Vibrational levels v = 0 to 7 of ¹⁴N⁸¹Br

The ³Σ⁻ state of ¹⁴N⁸¹Br, not rotating and with electron spin ignored, is modelled in cm⁻¹ on the whole line by

H = −5.098 d²/dx² + V, V = 22800y² + 600y³ + 600y⁴ − 600y⁵ + 400y⁶, y = 1 − e⁻ˣ < 1.

Here x = 1.9(r − 1.794) for a bond length r in Å, and the reduced mass 11.937 u gives the kinetic coefficient K = 5.098. V was fitted to CCSD(T)/def2-TZVPP energies from 1.57 to 2.16 Å (rms error 2 cm⁻¹ about its unrounded minimum) and made to keep a single well outside that range; the rounded numbers define H.

Enclose the eigenvalues E₀ < … < E₇. Could a single Morse curve have these 8 levels? All claims are about this model, not about experiment.

Bounds, including derived ones and any figure marked "at least", are rounded outwards (lower ones down, upper ones up). Unless stated otherwise, widths and differences come from the printed numbers.

A lower bound on E₇ from a trial function needs one on E₈ first. The Morse curve M = 23000(y + 0.002)² − 26 lies under V, since V − M ≈ 25.91 − 92y − 200y² + 600y³ + 600y⁴ − 600y⁵ + 400y⁶ is never negative for y ≤ 1 (Sturm's theorem). Its levels, 686.2171(v + ½) − 5.098(v + ½)² − 26, are lower bounds by the min–max principle: E₀ ≥ 315.8, E₁ ≥ 991.8, E₂ ≥ 1657.6, E₃ ≥ 2313.3, E₄ ≥ 2958.7, E₅ ≥ 3593.9, E₆ ≥ 4219.0, E₇ ≥ 4833.8 and E₈ ≥ 5438.5.

As trial functions take φ_v = exp(−(66.69 − v)x − 67.1e⁻ˣ) L_v^(133.38 − 2v)(134.2e⁻ˣ), with L a Laguerre polynomial. They are the eigenfunctions of a Morse curve close to 22953(y + 0.00134)², and their mean energies ε and variances σ² are rational. Kato's inequalities, ε − σ²/(β − ε) ≤ E_v ≤ ε + σ²/(ε − α) for E_(v−1) ≤ α < ε < β ≤ E_(v+1), pass each level's best bound so far to its neighbour. Going down, the first step is 4848.1739 − 104.97/(5438.5 − 4848.1739) for E₇. Going up from E₀ ≤ 339.821, the first step is 1012.2563 + 45.84/672.4353 for E₁.

v | ε | σ² | lower | upper
0 | 339.8210 | 20.31 | 339.790 | 339.821
1 | 1012.2563 | 45.84 | 1012.187 | 1012.325
2 | 1675.2644 | 49.30 | 1675.188 | 1675.339
3 | 2328.8243 | 42.30 | 2328.758 | 2328.890
4 | 2972.9153 | 35.24 | 2972.859 | 2972.971
5 | 3607.5171 | 37.56 | 3607.456 | 3607.577
6 | 4232.6098 | 58.04 | 4232.515 | 4232.703
7 | 4848.1739 | 104.97 | 4847.996 | 4848.345

Lehmann's method uses all functions at once: if (H − λ)(H − 5438.5) is negative on a j-dimensional space, at least j levels lie between λ and 5438.5, and as at most 8 lie below that, E_(8−j) > λ. Take exp(−(59.69 + k)x − 67.1e⁻ˣ) for k = 0, …, N − 1, which span φ₀ to φ₇ at N = 8. With Ritz values from above, the widths for some of the levels, in parts per million of the fundamental (672.5 cm⁻¹), are as follows. The first row is the table above, and the others are taken before rounding. Only the first row's time includes optimizing the exponents.

functions | E₀ | E₁ | E₃ | E₅ | E₆ | E₇ | time
one each | 46 | 210 | 200 | 180 | 280 | 520 | 700 ms
N = 8 | <0.001 | 0.0025 | 0.094 | 20 | 44 | 190 | 7 ms
N = 12 | <0.001 | <0.001 | <0.001 | 0.0016 | 0.0065 | 1.2 | 20 ms
N = 16 | <0.001 | <0.001 | <0.001 | <0.001 | <0.001 | <0.001 | 20 ms

For v = 2, 3 and 4, ε is provably below E_v (by up to 0.0066), so the mean alone would have been a false upper bound. The best of these enclosures for ¹⁴N⁸¹Br, rounded outwards, are:

v | E_v | E_v − 2E_(v−1) + E_(v−2)
0 | [339.79237, 339.79238] | –
1 | [1012.24766, 1012.24767] | –
2 | [1675.26732, 1675.26733] | [−9.43565, −9.43561]
3 | [2328.83091, 2328.83092] | [−9.45609, −9.45605]
4 | [2972.91815, 2972.91816] | [−9.47637, −9.47633]
5 | [3607.50895, 3607.50896] | [−9.49646, −9.49642]
6 | [4232.58349, 4232.58350] | [−9.51628, −9.51624]
7 | [4848.12219, 4848.12220] | [−9.53586, −9.53582]

A Morse spectrum has equal second differences, so these levels are not one. Extrapolating it from the lowest three gives 21E₂ − 35E₁ + 15E₀ for v = 7. That lies in [4848.83082, 4848.83153], and is too high by at least 0.70 cm⁻¹.

Gaps and ratios use the printed bounds unless stated. Intermediate decimals and uncertified values are each rounded from full precision.